A moment bootstrap for the spinless model with two repulsions on the frustrated diamond chain at n = 7/9

Spinless fermions move on an infinite one-dimensional lattice with sites A, B and C in each cell. Each cell's bonds, with the far end's cell offset in brackets, are of three types:
  α (sides): A–B, A–C, B–A(1), C–A(1), with t = 1, V = 2
  β (short diagonals): B–C, with t = 0.8, V = 1.6
  γ (farther pairs): A–A(1), with t = 0, V = 1
Coordination numbers are 6 for A, and 3 for B and C.

  H = Σ_bonds [−t T_ij + V n_i n_j],

with T_ij = c†_i c_j + h.c. and n_i = c†_i c_i. There are n = 7/9 fermions per site, or 7/3 per cell, and e is the ground-state energy per site. Which families of operators raise the lower bound on e most?

Bounds on e are rounded outwards (lower ones down, upper ones up). Gaps and percentages come from the rounded bounds.

For any operators O_a, the matrix ⟨O_a† O_b⟩ is positive semidefinite. The expectation values (moments) of a ground state averaged over the symmetries of H obey this. So the least energy of all symmetric moments that do, and that have the given density, is a lower bound, which a sum of squares certifies. Sites are named by position, so B1 is site B of cell 1. The equations of motion
  [c(A1), H] = −[c(B0) + c(C0) + c(B1) + c(C1)] + [n(A0) + n(A2)] c(A1) + 2 [n(B0) + n(C0) + n(B1) + n(C1)] c(A1),
  [c(B0), H] = −[c(A0) + c(A1)] − 0.8 c(C0) + 2 [n(A0) + n(A1)] c(B0) + 1.6 n(C0) c(B0)
suggest which O to try.

Positive density matrices on single bonds, kept throughout, give e ≥ 0.96677. At that optimum the amplitudes g = ⟨c†_i c_j⟩ around site A have Σg² = 4 × 0.2041² + 2 × 0.0000² ≈ 0.167, within Pauli's limit ⟨n⟩(1 − ⟨n⟩) = 0.500 × 0.500 ≈ 0.250. Operators are taken from windows: those of radius 0 to 7, counted in bonds, around the site A0 hold 1, 7, 13, 19, 25, 31, 37 and 43 sites. Taking as O every c_i and c†_i in the largest window gives 1.14485. With windows of radius 0, 1, 2, 3, 5 and 7 this bound is 0.96678, 1.12761, 1.14059, 1.14303, 1.14442 and 1.14485.

Upper bounds come from trial states. Uncorrelated sites, filled at random, have energy 2597/1215. A Hartree–Fock state in a tripled cell (densities that differ by up to 0.30 on equivalent sites) gives e ≤ 1.22055. Matrix-product states of bond dimension 16, 40 and 100 give e ≤ 1.21532, 1.21525 and 1.21524. A gap is the distance from a lower bound to 1.21524, relative to the energy 2597/1215 − 1.21524 ≈ 0.92221 gained over the uncorrelated sites.

Each round now tries every remaining family and keeps the best. One-site operators fill the window of radius 3, and the others that of radius 2, which has 24 bonds. Here a pair i, j is a bond; a triple i, j, k is any three connected sites; l is two bonds from i; ñ_i = n_i − ½. Adjoints are included. The 7-site ρ is the density matrix of the sites A0 B0 C0 A1 B1 C1 A2. A ground state also has ⟨[H, O]⟩ = 0, which is tried for number-conserving O of low degree whose equation needs no new moments. Trials above a size limit were skipped. Each entry is the rise of the rounded lower bound, in percent of the distance 0.07039 from 1.14485 to the upper bound, and 0 stands for anything under 0.05.
family | new moments at first | round 1 | round 2 | round 3
{n_i, c†_i c_j} | 136 | 74.9 | 0.1 | 0
c_i c_j | 41 | 70.5 | 0 | 0
ñ_i c_j | 284 | 88.4 | kept | kept
ñ_i ñ_j | 40 | 31.7 | 0 | 0
c†_i c_j c_k | 1207 | 12.8 | not tried | not tried
ñ_i ñ_j c_k | 1347 | 72.2 | not tried | not tried
c_i c_j c_k | 216 | 31.7 | 0.5 | 0
c†_i c_l | 107 | 0 | 0 | 0
c_i c_l | 67 | 0 | 0 | 0
ñ_i c_l | 399 | 0 | 5.2 | kept
7-site ρ | 491 | 80.6 | 2.3 | 0.2
⟨[H, O]⟩ = 0 | 0 | no equations | 0.1 | 0
Once ñ_i c_j is in, the gain from ñ_i c_l grows from 0% to 5.2%. Most of what 7-site ρ offered in round 1 is also supplied by ñ_i c_j. Most of what {n_i, c†_i c_j} offered in round 1 is also supplied by ñ_i c_j.

In the ladder each row adds to those above it. The last columns are some uncertified means at one optimum. Sums and limits use their unrounded values.
added | moments | largest matrix | seconds for this solve alone | lower bound | gap | T_ij on α | n_i n_j on α | T_ij on β | n_i n_j on β | n_i n_j on γ | Σg² | Pauli's limit
bonds only | 8 | 2 | <0.1 | 0.96677 | 27% | 0.408 | 0.417 | 0.167 | 0.833 | 0.000 | 0.167 | 0.250
c_i | 60 | 43 | <0.1 | 1.14485 | 7.6% | 0.323 | 0.405 | −0.143 | 0.857 | 0.000 | 0.190 | 0.249
ñ_i c_j | 344 | 91 | 0.5 | 1.20709 | 0.88% | 0.273 | 0.387 | −0.097 | 0.903 | 0.097 | 0.168 | 0.245
ñ_i c_l | 907 | 145 | 3 | 1.21078 | 0.48% | 0.272 | 0.386 | −0.095 | 0.905 | 0.104 | 0.167 | 0.245
7-site ρ | 1298 | 145 | 6 | 1.21091 | 0.47% | 0.271 | 0.386 | −0.095 | 0.905 | 0.105 | 0.167 | 0.245

From the bound 1.21091 after round 3, leaving out ñ_i c_j costs 0.00589; c_i costs 0.00330; ñ_i c_l costs 0.00220; 7-site ρ costs 0.00013.

The gap 0.00433 of the best bound splits among the terms of H by the difference of their uncertified means:
term | coefficient per site | mean in the bound | in the best trial state | part of the gap
T_ij on α bonds | −4/3 | 0.27149 | 0.26908 | 0.0032
n_i n_j on α bonds | 8/3 | 0.38629 | 0.38583 | −0.0012
T_ij on β bonds | −4/15 | −0.09527 | −0.09354 | −0.0005
n_i n_j on β bonds | 8/15 | 0.90473 | 0.90646 | 0.0009
n_i n_j on γ bonds | 1/3 | 0.10462 | 0.11025 | 0.0019

Result: 1.21091 ≤ e ≤ 1.21524, a gap of 0.47%.